E⊗e Jahn–Teller model with spin–orbit splitting and split frequencies: bounds on ⟨a†a⟩

A doublet (σz = ±1, σ₊ = σ₋† = |↑⟩⟨↓|) couples to the two circular components a and b of an untruncated vibration. In units of a's quantum,
H = a†a + 2b†b + σz + 1.5(aσ₊ + a†σ₋) + 1.5(b†σ₊ + bσ₋).
Enclose ⟨a†a⟩ in the lowest of the states that H connects to |0,0,↑⟩ (no quanta in a, none in b).

Bounds are rounded outwards (lower ones down, upper ones up), and pivots are rounded down. Widths come from the printed numbers.

bσ₋ annihilates |0,0,↑⟩, and a†σ₋ and b†σ₊ alternately generate |0,0,↑⟩, |1,0,↓⟩, |1,1,↑⟩, |2,1,↓⟩, |2,2,↑⟩, …. In this chain d(n) = ⟨n|H|n⟩ and β(n) = ⟨n−1|H|n⟩², counting sites from 0.
|j,j,↑⟩: d(2j) = j + 2j + 1 = 3j + 1, β(2j) = 2.25j.
|j+1,j,↓⟩: d(2j+1) = (j+1) + 2j − 1 = 3j, β(2j+1) = 2.25(j+1).
Thus d = 1, 0, 4, 3, 7, 6, 10, 9, … and β = 0, 2.25, 2.25, 4.5, 4.5, 6.75, 6.75, 9, ….

The lowest state is a trial state for H + εa†a, whose lowest level therefore obeys E(ε) ≤ E(0) + ε⟨a†a⟩. So E(0) is needed from above, and E(±ε) from below. The state ψ = (61, −100, 35, −19, 5, −2) has Σψ² = 15336 and Σdψ² = 3721 + 4900 + 1083 + 175 + 24 = 9903, and the links subtract 2(6100√2.25 + 3500√2.25 + 665√4.5 + 95√4.5 + 10√6.75) ≥ 32076.3, so ⟨H⟩ ≤ (9903 − 32076.3)/15336 ≤ −1.4458. Its own value of a†a, (10000 + 1225 + 722 + 50 + 12)/15336 ≈ 0.783, is no bound.

For ε = 0.05, d(2j) = 3.05j + 1 and d(2j+1) = 3.05j + 0.05. For any weight q > 0, a link can lower the energy by at most qψ(n)² + (β/q)ψ(n−1)², by a completed square. So H ≥ diag R, with R(n) = d(n) − q(n) − β(n+1)/q(n+1) and q(0) = 0. The weights q(2j) = 2.5j and q(2j+1) = 1.5(j+1) give
R(2j) = 3.05j + 1 − 2.5j − 1.5 = 0.55j − 0.5,
R(2j+1) = 3.05j + 0.05 − 1.5(j+1) − 0.9 = 1.55j − 2.35.
Beyond site 5, R(n) ≥ R(6) = 1.15 ≥ x = −1.4073, so there the pivots of H − x, eliminated inwards by p(n) = d(n) − x − β(n+1)/p(n+1), are at least q(n). From q(6) = 7.5, rounding down:
p(5): 7.5573 − 6.75/7.5 → 6.6573
p(4): 8.5073 − 6.75/6.6573 → 7.4933
p(3): 4.5073 − 4.5/7.4933 → 3.9067
p(2): 5.4573 − 4.5/3.9067 → 4.3054
p(1): 1.4573 − 2.25/4.3054 → 0.9347
p(0): 2.4073 − 2.25/0.9347 → 0.0001
All are positive, so E(0.05) ≥ −1.4073.

For ε = −0.05, d(2j) = 2.95j + 1 and d(2j+1) = 2.95j − 0.05. The same q gives R(2j) = 0.45j − 0.5 and R(2j+1) = 1.45j − 2.45. Beyond site 5, R(n) ≥ R(6) = 0.85 ≥ x = −1.4857, and from q(6) = 7.5:
p(5): 7.3357 − 6.75/7.5 → 6.4357
p(4): 8.3857 − 6.75/6.4357 → 7.3368
p(3): 4.3857 − 4.5/7.3368 → 3.7723
p(2): 5.4357 − 4.5/3.7723 → 4.2427
p(1): 1.4357 − 2.25/4.2427 → 0.9053
p(0): 2.4857 − 2.25/0.9053 → 0.0003
So E(−0.05) ≥ −1.4857.

Hence ⟨a†a⟩ ≥ (−1.4073 + 1.4458)/0.05 = 0.77 and ⟨a†a⟩ ≤ (−1.4458 + 1.4857)/0.05 = 0.798. With more digits in the energies, and ⟨a†a⟩ ≈ 0.783 as the scale:
last site kept | ε | lower | upper | width/⟨a†a⟩
2 | ±0.1 | −0.32 | 1.83 | 2.7
2 | ±0.01 | −9.9 | 11.4 | 27
2 | ±0.001 | −106 | 107 | 272
5 | ±0.1 | 0.772 | 0.794 | 0.028
5 | ±0.01 | 0.757 | 0.809 | 0.066
5 | ±0.001 | 0.53 | 1.03 | 0.64
10 | ±0.1 | 0.774 | 0.791 | 0.022
10 | ±0.01 | 0.7819 | 0.7837 | 0.0023
10 | ±0.001 | 0.78272 | 0.78289 | 2.2e-4

The curvature −E″(0) ≈ 0.16 adds about 0.16|ε| to the width at small ε, while errors in the energies are divided by |ε|. From the row with last site 10 and ε = ±0.001, 0.78272 ≤ ⟨a†a⟩ ≤ 0.78289.